Lattice gas on a chain with the infinite-range repulsion 243(1/3)ʳ

Each site of an infinite chain holds at most one classical particle, and every pair at distance r costs V(r) = 243(1/3)ʳ. Bound the least energy per site, E₀, over all configurations of density θ = 3/14, 2/7, 5/14, 3/8 or 6/11.

Bounds, including those on the terms of a sum, are rounded outwards (lower ones down, upper ones up). Values marked “about” are rounded to the nearest, and percentages come from the printed numbers.

Number the particles along the chain. The distance from one to its k-th successor is an integer with mean k/θ. If a potential U is convex, Jensen's inequality says that it costs least when that distance takes only the two nearest integers. Summing over k gives Hubbard's lower bound. Here V is convex, with second differences 36, 12, 4, …, so take U = V.

At θ = 3/14, k = 1 to 3 cost at least (U(4) + 2U(5))/3 ≥ 1.666666, (2U(9) + U(10))/3 ≥ 0.009602 and U(14) ≥ 0.000050 per particle. Each further 3 in k adds 14 to the distances, and all those terms add at least 0.00000035. The sum, times θ, gives E₀ ≥ 0.35921. Particles at ⌊k/θ⌋ repeat 10001000010000 and have just these distances, so they are a ground state, and the same series, rounded up, gives E₀ ≤ 0.35922. Allowing real distances k/θ would give about 0.31090, which is 13% below that, and keeping only k = 1 would give 0.35714, or 0.58% below. The bound has a kink in θ wherever k/θ is an integer r, so the chemical potential jumps by Σ r[V(r−1) − 2V(r) + V(r+1)], here over r = 14, 28, …, which is about 0.000948.

At θ = 2/7, k = 1 to 2 cost at least (U(3) + U(4))/2 = 6 and U(7) ≥ 0.1111 per particle. Each further 2 in k adds 7 to the distances, and all those terms add at least 0.0027. The sum, times θ, gives E₀ ≥ 1.7468. Particles at ⌊k/θ⌋ repeat 1001000 and have just these distances, so they are a ground state, and the same series, rounded up, gives E₀ ≤ 1.7469. Allowing real distances k/θ would give about 1.5171, which is 13% below that, and keeping only k = 1 would give 1.7142, or 1.9% below. The jump in chemical potential is a sum over r = 7, 14, …, which is about 1.04.

At θ = 5/14, k = 1 to 5 cost at least (U(2) + 4U(3))/5 = 12.6, (2U(5) + 3U(6))/5 = 0.6, (3U(8) + 2U(9))/5 ≥ 0.02716, (4U(11) + U(12))/5 ≥ 0.00118 and U(14) ≥ 0.000050 per particle. Each further 5 in k adds 14 to the distances, and all those terms add at least 0.0000027. The sum, times θ, gives E₀ ≥ 4.7244. Particles at ⌊k/θ⌋ repeat 10100100100100 and have just these distances, so they are a ground state, and the same series, rounded up, gives E₀ ≤ 4.7245. Allowing real distances k/θ would give about 4.1978, which is 11% below that, and keeping only k = 1 would give 4.5000, or 4.8% below. The jump in chemical potential is a sum over r = 14, 28, …, which is about 0.000948.

At θ = 3/8, k = 1 to 3 cost at least (U(2) + 2U(3))/3 = 15, (2U(5) + U(6))/3 ≥ 0.7777 and U(8) ≥ 0.0370 per particle. Each further 3 in k adds 8 to the distances, and all those terms add at least 0.0024. The sum, times θ, gives E₀ ≥ 5.9314. Particles at ⌊k/θ⌋ repeat 10100100 and have just these distances, so they are a ground state, and the same series, rounded up, gives E₀ ≤ 5.9315. Allowing real distances k/θ would give about 5.1423, which is 13% below that, and keeping only k = 1 would give 5.6250, or 5.2% below. The jump in chemical potential is a sum over r = 8, 16, …, which is about 0.395.

At θ = 6/11, k = 1 to 6 cost at least (U(1) + 5U(2))/6 = 36, (U(3) + 2U(4))/3 = 5, (U(5) + U(6))/2 ≥ 0.6666, (2U(7) + U(8))/3 ≥ 0.0864, (5U(9) + U(10))/6 ≥ 0.0109 and U(11) ≥ 0.0013 per particle. Each further 6 in k adds 11 to the distances, and all those terms add at least 0.00023. The sum, times θ, gives E₀ ≥ 22.781. Particles at ⌊k/θ⌋ repeat 11010101010 and have just these distances, so they are a ground state, and the same series, rounded up, gives E₀ ≤ 22.782. Allowing real distances k/θ would give about 20.410, which is 10% below that, and keeping only k = 1 would give 19.636, or 14% below. The jump in chemical potential is a sum over r = 11, 22, …, which is about 0.0201.